Anticommutation bounds for the Kitaev–Γ model on a 7-site fragment of the triangular lattice

With Pauli matrices X, Y, Z on 7 sites, H is the sum of
−2XᵢXⱼ − YᵢZⱼ − ZᵢYⱼ on i–j = 1–3, 4–5
−2YᵢYⱼ − XᵢZⱼ − ZᵢXⱼ on i–j = 4–7, 5–6
−2ZᵢZⱼ − XᵢYⱼ − YᵢXⱼ on i–j = 2–6, 3–4, 5–7
Bound its lowest eigenvalue E₀.

Bounds, including those on the stars' eigenvalues, are rounded outwards (lower ones down, upper ones up). Percentages come from the printed bounds.

The 21 terms alone give E₀ ≥ −7×2 − 14×1 = −28. If strings P anticommute in pairs, (Σ cP)² = Σ c². Split H into such groups, and add up their minima:
  −2X₁X₃ − 2Z₃Z₄ ≥ −√8
  −Y₁Z₃ − Y₃X₄ ≥ −√2
  −Z₁Y₃ ≥ −1
  −2X₄X₅ − 2Y₄Y₇ − 2Z₅Z₇ ≥ −√12
  −Y₄Z₅ − X₅Z₆ − Y₅X₇ ≥ −√3
  −Z₄Y₅ − X₄Z₇ − X₃Y₄ ≥ −√3
  −Z₄X₇ − X₅Y₇ ≥ −√2
  −2Y₅Y₆ − 2Z₂Z₆ ≥ −√8
  −Z₅X₆ − X₂Y₆ ≥ −√2
  −Y₂X₆ ≥ −1
So E₀ ≥ −2×√8 − 3×√2 − 2×1 − √12 − 2×√3 ≥ −18.828.

Halving some terms between two groups does better:
  −2X₁X₃ − 2Z₃Z₄ ≥ −√8
  −Y₁Z₃ − Y₃X₄ ≥ −√2
  −Z₁Y₃ − X₃Y₄ ≥ −√2
  −X₄X₅ − Y₄Y₇ − Y₅X₇ ≥ −√3
  −X₄X₅ − Z₄X₇ − Z₅Z₇ ≥ −√3
  −Y₄Z₅ − X₄Z₇ − X₅Y₇ ≥ −√3
  −Z₄Y₅ − Y₄Y₇ − Z₅Z₇ ≥ −√3
  −2Y₅Y₆ − 2Z₂Z₆ ≥ −√8
  −X₅Z₆ − Y₂X₆ ≥ −√2
  −Z₅X₆ − X₂Y₆ ≥ −√2
So E₀ ≥ −2×√8 − 4×√2 − 4×√3 ≥ −18.242.

Or split H into stars, each with half of each of one site's bonds. Their lowest eigenvalues are at least −2 for {1,2}, −2.68 for {3,6,7} and −3.346 for {4,5}, so E₀ ≥ −18.732.

From above, take a stabilizer state with X₁X₃ = Y₁Z₃ = Y₄Y₇ = X₄Z₇ = Y₅Y₆ = X₅Z₆ = +1. Then Z₁Y₃ = X₁X₃·Y₁Z₃ = +1, Z₄X₇ = Y₄Y₇·X₄Z₇ = +1 and Z₅X₆ = Y₅Y₆·X₅Z₆ = +1. The other 12 terms average 0, as each anticommutes with one of these (X₄X₅ with Y₄Y₇, Y₄Z₅ with X₄Z₇, Z₄Y₅ with Y₄Y₇, Z₂Z₆ with Y₅Y₆, X₂Y₆ with X₅Z₆, Y₂X₆ with Y₅Y₆, Z₃Z₄ with X₁X₃, X₃Y₄ with Y₁Z₃, …). So E₀ ≤ −3×2 − 6×1 = −12.

Diagonalization certifies −16.12037 ≤ E₀ ≤ −16.12036. Relative to that upper bound, the groups are 13% off, the stars 16% and the stabilizer state 26%. A moment bound minimizes ⟨H⟩ requiring only ⟨O†O⟩ ≥ 0, for O in the span of 1 and:
  the 21 single Paulis (105 moments after symmetry): E₀ ≥ −26.001, 61% off
  the 21 terms, knowing only which anticommute (Lovász): E₀ ≥ −18.123, 12% off
  the terms, with their true products (153 moments): E₀ ≥ −17.234, 6.9% off
  + all strings on a site or bond (597 moments, 0.2 s): E₀ ≥ −16.501, 2.4% off
  + products of touching terms (1100 moments, 1 s): E₀ ≥ −16.163, 0.26% off
  + products of any two terms (2001 moments, 6 s): E₀ ≥ −16.12037, <0.001% off

Uncertified means of each type of term:
term | Lovász | last relaxation | a ground state
XX | 0.645 | 0.630 | 0.630
YZ | 0.645 | 0.627 | 0.627
ZY | 0.645 | 0.651 | 0.651
YY | 0.612 | 0.491 | 0.491
XZ | 0.612 | 0.460 | 0.460
ZX | 0.612 | 0.473 | 0.473
ZZ | 0.672 | 0.607 | 0.607
XY | 0.672 | 0.602 | 0.602
YX | 0.672 | 0.588 | 0.588